A particle in a wavy disc with the harmonics 1 and 3

A hard wall follows (1.5ρ cos t, ρ sin t), with ρ = 1 + 0.15 cos t + 0.05 cos 3t. Bound the lowest eigenvalue λ of the continuum −∇² inside.

Bounds, including those on the sums u and v, are rounded outwards (lower ones down, upper ones up). Percentages come from the printed bounds.

The area is 1.51875π, so Faber–Krahn gives λ ≥ 3.807. In polar coordinates, these two sums solve −∇²ψ = k²ψ exactly, for k = 2.02 and 2.06:

u = J₀(2.02r) + 0.25 J₁(2.02r) cos θ + 0.57 J₂(2.02r) cos 2θ + 0.36 J₃(2.02r) cos 3θ
v = J₀(2.06r) + 0.27 J₁(2.06r) cos θ + 0.54 J₂(2.06r) cos 2θ + 0.36 J₃(2.06r) cos 3θ

Along the part of the wall that symmetry doesn't repeat, with each term rounded to four decimals and left out if that gives zero:

t | r, θ | u on the wall | v on the wall
0° | 1.800, 0.0° | −0.3949 + 0.0201 + 0.2503 + 0.1450 = 0.0205 | −0.3996 + 0.0136 + 0.2305 + 0.1476 = −0.0079
15° | 1.737, 10.1° | −0.3813 + 0.0329 + 0.2446 + 0.1205 = 0.0167 | −0.3896 + 0.0278 + 0.2270 + 0.1231 = −0.0117
30° | 1.573, 21.1° | −0.3141 + 0.0631 + 0.2049 + 0.0552 = 0.0091 | −0.3303 + 0.0618 + 0.1930 + 0.0568 = −0.0187
45° | 1.365, 33.7° | −0.1672 + 0.0881 + 0.1040 − 0.0183 = 0.0066 | −0.1898 + 0.0912 + 0.0994 − 0.0190 = −0.0182
60° | 1.174, 49.1° | 0.0171 + 0.0861 − 0.0347 − 0.0585 = 0.0100 | −0.0074 + 0.0912 − 0.0335 − 0.0611 = −0.0108
75° | 1.045, 68.1° | 0.1608 + 0.0529 − 0.1550 − 0.0482 = 0.0105 | 0.1372 + 0.0566 − 0.1502 − 0.0505 = −0.0069
90° | 1.000, 90.0° | 0.2124 − 0.2037 = 0.0087 | 0.1894 − 0.1977 = −0.0083
105° | 1.037, 111.9° | 0.1691 − 0.0530 − 0.1538 + 0.0474 = 0.0097 | 0.1456 − 0.0568 − 0.1490 + 0.0497 = −0.0105
120° | 1.117, 130.9° | 0.0793 − 0.0896 − 0.0331 + 0.0522 = 0.0088 | 0.0550 − 0.0954 − 0.0319 + 0.0546 = −0.0177
135° | 1.185, 146.3° | 0.0062 − 0.1085 + 0.0942 + 0.0136 = 0.0055 | −0.0183 − 0.1149 + 0.0908 + 0.0142 = −0.0282
150° | 1.211, 158.9° | −0.0214 − 0.1190 + 0.1853 − 0.0336 = 0.0113 | −0.0459 − 0.1256 + 0.1784 − 0.0351 = −0.0282
165° | 1.207, 169.9° | −0.0167 − 0.1260 + 0.2336 − 0.0637 = 0.0272 | −0.0411 − 0.1331 + 0.2249 − 0.0664 = −0.0157
180° | 1.200, 180.0° | −0.0099 − 0.1287 + 0.2478 − 0.0729 = 0.0363 | −0.0344 − 0.1361 + 0.2387 − 0.0761 = −0.0079

A fine grid with a bound on the second derivative proves u ≥ 0.0054 and v ≤ −0.0068 on the whole wall. As v(0) = 1, a nodal domain of v lies inside, so λ ≤ 2.06² = 4.2436. If u were negative somewhere inside, that nodal domain would have the level 2.02², and so by Faber–Krahn an area of at least 1.417π. For r ≤ 0.35, |Jₘ(x)| ≤ (x/2)ᵐ/m! gives u ≥ J₀(0.707) − 0.127 > 0. The remaining area 1.39625π is too small. So u is positive, and by Barta λ ≥ 2.02² = 4.0804. Linear programs for the coefficients, which must leave a margin for the gaps in the grid, give:

highest order | lower | upper | gap/upper | time
0 | 1.78 | 5.79 | 69% | 0.1 s
1 | 2.47 | 5.79 | 57% | 0.3 s
2 | 3.70 | 4.66 | 21% | 0.4 s
4 | 4.130 | 4.174 | 1.1% | 0.8 s
7 | 4.1483 | 4.1564 | 0.19% | 0.9 s
11 | 4.1512 | 4.1536 | 0.058% | 1.2 s
17 | 4.1518 | 4.1530 | 0.029% | 1.9 s

The best lower bound, 4.1518, beats Faber–Krahn by 9.1%.